The Ising ferromagnet in a field on the bisected hexagonal lattice, from its Lee–Yang zeros

The infinite bisected hexagonal lattice has sites A to F in each cell (r₁,r₂). The bonds are A–B, A–C, A–E, A–E(0,−1), A–E(1,−1), A–F(0,−1), B–D(−1,0), B–E, B–E(0,−1), C–D, C–E, C–E(1,−1), D–E, D–E(1,0), D–E(1,−1), D–F, E–F, E–F(−1,0) and their translates, where a bare letter means cell 0. Relative to all spins up, each bond of unlike spins has weight u = e^(−2βJ) = 4/5, and each down spin z = e^(−2βh) = 1/4. Bound p = lim (ln Z)/N per site.

Bounds are rounded outwards (lower ones down, upper ones up), and the table's gaps come from the printed numbers.

By Lee and Yang all zeros lie at z = e^(iθ), so p is the mean of g(x) = ½ ln(9/16 + (1/4)x) over x = 2 − 2cos θ in [0, 4], and g's derivatives alternate in sign. The cluster expansion p = Σ bₖzᵏ gives cₖ = ⟨cos kθ⟩ = −k bₖ, and then ⟨x⟩ = 2 − 2c₁, ⟨x²⟩ = 6 − 8c₁ + 2c₂, and so on.

A cell has three sites of coordination 4, two sites of coordination 6 and one site of coordination 12, 18 bonds, twelve triangles and 21 four-rings. Expanding the density of down spins on Weitz's tree of self-avoiding walks gives, per cell of six sites:
6b₁ = 3u⁴ + 2u⁶ + u¹², so c₁ ≈ −0.3036
6b₂ = (9/2)u⁸ − 6u¹⁰ − u¹² + 6u¹⁴ − 6u¹⁸ − (1/2)u²⁴, so c₂ ≈ −0.06515
6b₃ = 6u¹⁰ − 14u¹² + 36u¹⁶ − (16/3)u¹⁸ − 60u²⁰ + 18u²² + 24u²⁴ − 6u²⁶ − 9u²⁸ + 12u³⁰ + (1/3)u³⁶, so c₃ ≈ −0.06661
6b₄ = 2u¹² − 6u¹⁴ − (63/4)u¹⁶ + 144u¹⁸ − 87u²⁰ − 312u²² + (383/2)u²⁴ + 324u²⁶ − 228u²⁸ − 176u³⁰ + 216u³² + 54u³⁴ − 112u³⁶ + 24u⁴⁰ − 20u⁴² − (1/4)u⁴⁸, so c₄ ≈ −0.07162
6b₅ = 12u¹⁶ − 44u¹⁸ + (1863/5)u²⁰ − 420u²² − 1156u²⁴ + 1338u²⁶ + 2067u²⁸ − (13748/5)u³⁰ − 1572u³² + 3108u³⁴ + 921u³⁶ − 2784u³⁸ + 180u⁴⁰ + 1170u⁴² − 327u⁴⁴ − 468u⁴⁶ + 356u⁴⁸ + 12u⁵⁰ − 45u⁵² + 30u⁵⁴ + (1/5)u⁶⁰, so c₅ ≈ −0.05780
The next cₖ are about 0.000383, 8.73×10⁻⁵.

For k = 0, 1, …, the moments mₖ = ⟨xᵏ⟩ begin 1, then about 2.60727, 8.29878, 28.4605, 101.281, 368.569. The means of (4 − x)xᵏ begin about 1.39273, 2.13030, 4.73464, 12.5606, 36.5561. These means, and the rules and series below, use the unrounded cₖ.

A Gauss, Radau or Lobatto rule replaces the spectrum by a few weighted nodes with the same moments up to order K, fixing none, one or both ends of x's range as nodes. The others are the roots of a polynomial that is orthogonal under the weight which vanishes at those ends. The rule integrates a Hermite interpolant of g, whose remainder has one sign, so rules with a node at 0 give lower bounds and the others upper bounds.
K = 1: Lobatto gives 0.3482 g(0) + 0.6518 g(4) ≈ −0.100 + 0.145, so p ≥ 0.045.
   Gauss gives g(2.607), so p ≤ 0.098.
K = 2: Radau gives 0.18086 g(0) + 0.8191 g(3.183) ≈ −0.05203 + 0.12540, so p ≥ 0.0733.
   Radau gives 0.56376 g(1.5296) + 0.4362 g(4) ≈ −0.01598 + 0.09734, so p ≤ 0.0814.
K = 3: Lobatto gives 0.10856 g(0) + 0.539250 g(2.22252) + 0.3522 g(4) ≈ −0.03123 + 0.03011 + 0.07859, so p ≥ 0.0774.
   Gauss, from the roots of x² − 4.546x + 3.554, gives 0.3684 g(1.003) + 0.6316 g(3.543) ≈ −0.0381 + 0.1170, so p ≤ 0.0789.
K = 4: Radau, from the roots of x² − 5.226538x + 5.719934, gives 0.06848357 g(0) + 0.383644 g(1.56006) + 0.547872 g(3.66647) ≈ −0.019701 − 0.009332 + 0.107231, so p ≥ 0.07819.
   Radau, from the roots of x² − 3.60296x + 2.11149, gives 0.26788 g(0.73666) + 0.457397 g(2.86630) + 0.274725 g(4) ≈ −0.039129 + 0.056291 + 0.061303, so p ≤ 0.07847.

Gaps are relative to the last row's midpoint, p ≈ 0.0784.
K | p ≥ | p ≤ | gap/p
5 | 0.078339 | 0.078391 | 0.066%
6 | 0.078365 | 0.078377 | 0.015%
7 | 0.0783712 | 0.0783735 | 0.0029%
These rules and 7 exact moments took 3 s. The cluster expansion begins with about 0.07591 + 0.002036 + 0.0003469 + 6.994×10⁻⁵ ≈ 0.07836. Over a range of z, K = 7 gives:
z | p ≥ | p ≤
1/10 | 0.030713 | 0.030714
1/4 | 0.078371 | 0.078374
1/2 | 0.16392 | 0.16431
3/4 | 0.2580 | 0.2643
9/10 | 0.311 | 0.334

The magnetization is M = ⟨(15/16)/(9/16 + (1/4)x)⟩. That function's derivatives have the opposite signs, so the K = 7 rules swap sides and give 0.837274 ≤ M ≤ 0.837308. Using only |cₖ| ≤ 1 beyond order 7 would leave a gap of 4.9×10⁻⁶ in p, 2.1 times the one in the row K = 7.